The lowest energy per electron in the attractive Hubbard model on the square lattice with diagonal bonds

Spin-½ electrons move on an infinite two-dimensional lattice. The bond vectors, in the lattice basis, are of two types:
  α (sides): (1,0), (0,1), with t = 1
  β (diagonals): (1,1), (1,−1), with t = −0.5
Each site has eight bonds.

  H = −Σ_bonds t T_ij + Σ_sites U d_i,

with T_ij = Σ_σ (c†_iσ c_jσ + h.c.), n_i = n_i↑ + n_i↓ and d_i = n_i↑ n_i↓. Here U = −1. What is the least x = x_c for which H + xN ≥ 0 at every electron number N? Then −x_c is the infimum of the energy per electron.

Bounds are rounded outwards (lower ones down, upper ones up), and Lanczos's values of Δ up. Percentages come from the printed bounds.

A lower bound on x_c. A pair of energy Δ shows that x_c ≥ −Δ/2. The one-electron band is ε = −2 cos k₁ − 2 cos k₂ + cos(k₁ + k₂) + cos(k₁ − k₂). Apply c†_i↑ c†_i↓, summed over the cells R with phase exp(ik·R) at k = (0, 0), to the empty lattice. Lanczos's recursion from this state has the diagonal elements −1, 4.8, 8544/2045, ≈4.0777, ≈4.0434 and squared couplings 20, 16.36, ≈16.146, ≈16.080. Numbers marked ≈ are rounded from exact fractions, which the later steps use. Two vectors give Δ = 1.9 − √(8.41 + 20) ≤ −3.4301, and further ones −3.9620, −4.1412 and −4.2158.
A larger basis has every configuration, up to translation, that H reaches in a few steps from a pair within one site. With 121 of them, the lowest Δ is about −4.275 at k = (0, 0), −4.136 at (0, π/2), −4.090 at (0, π), −4.074 at (π/3, π/3), −3.890 at (2π/3, 2π/3), −3.893 at (π, π/2) and −3.814 at (π, π). At k = (0, 0) the proved bounds are:
steps | configurations | x_c is at least
1 | 9 | 2.0000
2 | 25 | 2.0907
3 | 49 | 2.1172
4 | 81 | 2.1306
6 | 169 | 2.1408
9 | 361 | 2.1441
12 | 625 | 2.1447
One electron at k = (0, 0) has energy at most −2.0000, so x_c ≥ 2, which is no better.

An upper bound. Spread the terms of one cell of H + xN over equivalent places in a cluster operator h, or in several (I, II, …). The whole is then a positive sum of symmetric copies of these, so if the empty state is lowest in each, it is an exact ground state. The table has the least x for which this was proved, with each type of term's total shared equally and with the shares optimized. In equal sharing, each of several clusters counts once for every symmetric copy that it has per cell. Sites are named by position, so 10 is the site at (1,0).
row | sites | bonds | equal weights | optimized | excess over 2.1447 | seconds
(a) | 00 01; 01 10 | 1α; 1β | 8.254 | 6.256 | 192% | <0.1
(b) | 00 01 10 | 2α 1β | 3.340 | 3.340 | 56% | <0.1
(c) | 00 01 10 11 | 4α 2β | 2.381 | 2.381 | 11% | <0.1
(d) | 00 01 02 10 11 | 5α 3β | 3.146 | 2.371 | 11% | 0.2
(e) | 00 01 02 10 11 12 | 7α 4β | 2.954 | 2.340 | 9.1% | 0.2
(f) | 01 02 10 11 12 20 21 | 8α 6β | 2.780 | 2.318 | 8.1% | 2
(g) | 00 01 02 10 11 12 21 | 8α 6β | 2.785 | 2.329 | 8.6% | 1

Row (a), with sites numbered from 1 as listed, has bonds α 12 in I and β 12 in II. At x = 6.26, take
  h on I = −2 T_12 − 0.667(d_1 + d_2)/2 + 4.173(n_1 + n_2)/2.
  h on II = T_12 − 0.333(d_1 + d_2)/2 + 2.087(n_1 + n_2)/2.
With 1, 2, … electrons the lowest levels are all positive: about 0.09, 0.003, 3.93, 7.68 on I; 0.04, 0.002, 1.96, 3.84 on II. So x_c ≤ 6.26. The table's 6.256 has a separate certificate, not shown, with less rounded coefficients.

Row (b) has bonds α 12 13, β 23. At x = 3.34, take
  h = −2(T_12 + T_13)/2 + T_23 − 0.333 d_1 − 0.667(d_2 + d_3)/2 + 1.113 n_1 + 2.227(n_2 + n_3)/2.
The levels are all positive: about 0.11, 0.0004, 0.11, 0.005, 2.90, 5.68. So x_c ≤ 3.34.

Row (c) has bonds α 12 13 24 34, β 14 23. At x = 2.39, take
  h = −2(T_12 + T_13 + T_24 + T_34)/4 + (T_14 + T_23)/2 − (d_1 + d_2 + d_3 + d_4)/4 + 2.39(n_1 + n_2 + n_3 + n_4)/4.
The levels are all positive: about 0.10, 0.005, 0.10, 0.01, 0.11, 0.02, 1.93, 3.78. So x_c ≤ 2.39. The table's 2.381 has a separate certificate.

Row (e) has bonds α 12 14 23 25 36 45 56, β 15 24 26 35. At x = 2.34, take
  h = −1.009(T_12 + T_23 + T_45 + T_56)/4 − 0.474(T_14 + T_36)/2 − 0.517 T_25 + (T_15 + T_24 + T_26 + T_35)/4 − 0.312(d_1 + d_3 + d_4 + d_6)/4 − 0.688(d_2 + d_5)/2 + 1.059(n_1 + n_3 + n_4 + n_6)/4 + 1.281(n_2 + n_5)/2.
The levels are all positive: about 0.03, 0.00001, 0.03, 0.001, 0.03, 0.004, 0.03, 0.009, 0.46, 0.89, 2.32, 3.68. So x_c ≤ 2.34.

Row (f) is best, and equal weights reach only 2.381. Result: 2.1447 ≤ x_c ≤ 2.318. So no larger complex can lie more than 0.1733 per electron below the best of the trial states. The upper bound comes from row (f), by a separate certificate that is not shown.